Casimir inequalities for a spin-(5/2, ½, ½, 1) Heisenberg strip with four sites, one pentagon and one hexagon per cell

Each cell n ∈ ℤ has spins aₙ, bₙ, cₙ and dₙ of lengths 5/2, ½, ½ and 1 (ħ = 1), and

H = Σₙ [aₙ·bₙ + aₙ·dₙ + bₙ·bₙ₊₁ + cₙ·aₙ₊₁ + cₙ·cₙ₊₁ + dₙ·cₙ₊₁].

Bound the ground-state energy per cell, e, in exact rationals by adding angular momenta.

Bounds and percentage ranges are rounded outwards (lower ends down, upper ends up). The gap and percentages come from the printed bounds.

Averaged over n, let x = ⟨aₙ·bₙ⟩, y = ⟨aₙ·dₙ⟩, z = ⟨bₙ·bₙ₊₁⟩, u = ⟨cₙ·aₙ₊₁⟩, v = ⟨cₙ·cₙ₊₁⟩ and w = ⟨dₙ·cₙ₊₁⟩, so that e = x + y + z + u + v + w. A block here is two groups of spins, with one coupling inside each and one between them. The pairs in a group of total length A add up to [A(A + 1) − Σs(s + 1)]/2, and groups of lengths A ≥ B have a scalar product in [−B(A + 1), AB]. A block's lowest level is a linear inequality on the means, and a linear program combines these.

Single bonds give x ≥ −7/4, y ≥ −7/2, z ≥ −3/4, u ≥ −7/4, v ≥ −3/4 and w ≥ −1, so e ≥ −7/4 − 7/2 − 3/4 − 7/4 − 3/4 − 1 = −19/2 = −9.5.

Blocks of three spins:
- b₂·(b₁ + a₂) ≥ −½×(3 + 1), so x + z ≥ −2 (the last optimum had −5/2).
- d₁·(a₁ + c₂) ≥ −1×(3 + 1), so y + w ≥ −4 (was −9/2).
- c₁·(a₂ + c₂) ≥ −½×(3 + 1), so u + v ≥ −2 (was −5/2).
Then e = (x + z) + (y + w) + (u + v) ≥ −2 − 4 − 2 = −8. An optimal point is x = −7/4, y = −7/2, z = −1/4, u = −3/2, v = −1/2, w = −1/2. Such blocks of four, five or six gain nothing in x, y, z, u, v and w alone.

All two-group blocks of up to six among nine consecutive spins (ordered a₁, b₁, c₁, d₁, a₂, …), with 32 unknowns, give e ≥ −7.6780 from 28 inequalities, a separate certificate that is not printed.

From above, take products of blocks in which two groups at full length are coupled to their least total spin. The projection theorem gives the moments, and a bond between blocks has their product. Periods of 1 and 2 cells were searched.
- Single spins, repeated every two cells: point a₁, c₁, b₂, d₂ up and b₁, d₁, a₂, c₂ down. Then x = −5/4, y = −5/2, z = −1/4, u = −5/4, v = −1/4 and w = 1/2, so e ≤ −5.
- Pairs, repeated every two cells: couple a₁ with d₁ to total spin 3/2, pointing up, so that ⟨a₁·d₁⟩ = −7/2, ⟨aᶻ₁⟩ = 21/10 and ⟨dᶻ₁⟩ = −3/5; likewise a₂ with d₂, pointing down; point c₁, b₂ up and b₁, c₂ down. Then x = −21/20, y = −7/2, z = −1/4, u = −21/20, v = −1/4 and w = 3/10, so e ≤ −29/5 = −5.8.
- Up to five spins, repeated every two cells: couple a₂ with c₁ + b₂ + d₂ (spin 2) to total spin ½, pointing down, so that, for example, ⟨c₁·a₂⟩ = −7/4, ⟨a₂·d₂⟩ = −7/2, ⟨aᶻ₂⟩ = −7/6, ⟨cᶻ₁⟩ = 1/6 and ⟨dᶻ₂⟩ = 1/3; likewise a₃ with c₂ + b₃ + d₃, pointing up. Then x = −7/4, y = −7/2, z = −1/36, u = −7/4, v = −1/36 and w = 1/18, so e ≤ −7.

Numerically, locally translation-invariant density matrices on 8 spins certify e ≥ −7.510 (3 s for the best cluster tried), and a matrix-product state of bond dimension 32 certifies e ≤ −7.306 (3 s). The gap between the rational bounds −7.6780 (from all two-group blocks) and −7 is 0.678, about 9.3% of |e| ≈ 7.306. By the numerical bounds, the rational lower bound's own error is 24 to 55% of that gap.

The matrix-product state has x = −1.7097, y = −3.4385, z = −0.1067, u = −1.6502, v = −0.0967 and w = −0.3049 (uncertified). Its excess over −8, which includes its own error, is the sum of each inequality's slack times its multiplier:

inequality | slack | multiplier | product
x + z ≥ −2 | 0.1836 | 1 | 0.1836
y + w ≥ −4 | 0.2566 | 1 | 0.2566
u + v ≥ −2 | 0.2531 | 1 | 0.2531

These products, from the rounded means, add up to 0.6933.

With coupling J on the w bonds, e = x + y + z + u + v + Jw. Keep to coupled pairs. Other blocks then matter too:
- c₂·(c₁ + d₁ + a₃) ≥ −½×(4 + 1), so u + v + w ≥ −5/2.

J | optimal x, y, z, u, v, w | e ≥
0 to 2 | −7/4, −7/2, −1/4, −7/4, −1/4, −1/2 | −15/2 − (1/2)J
2 to 4 | −7/4, −3, −1/4, −5/4, −1/4, −1 | −13/2 − J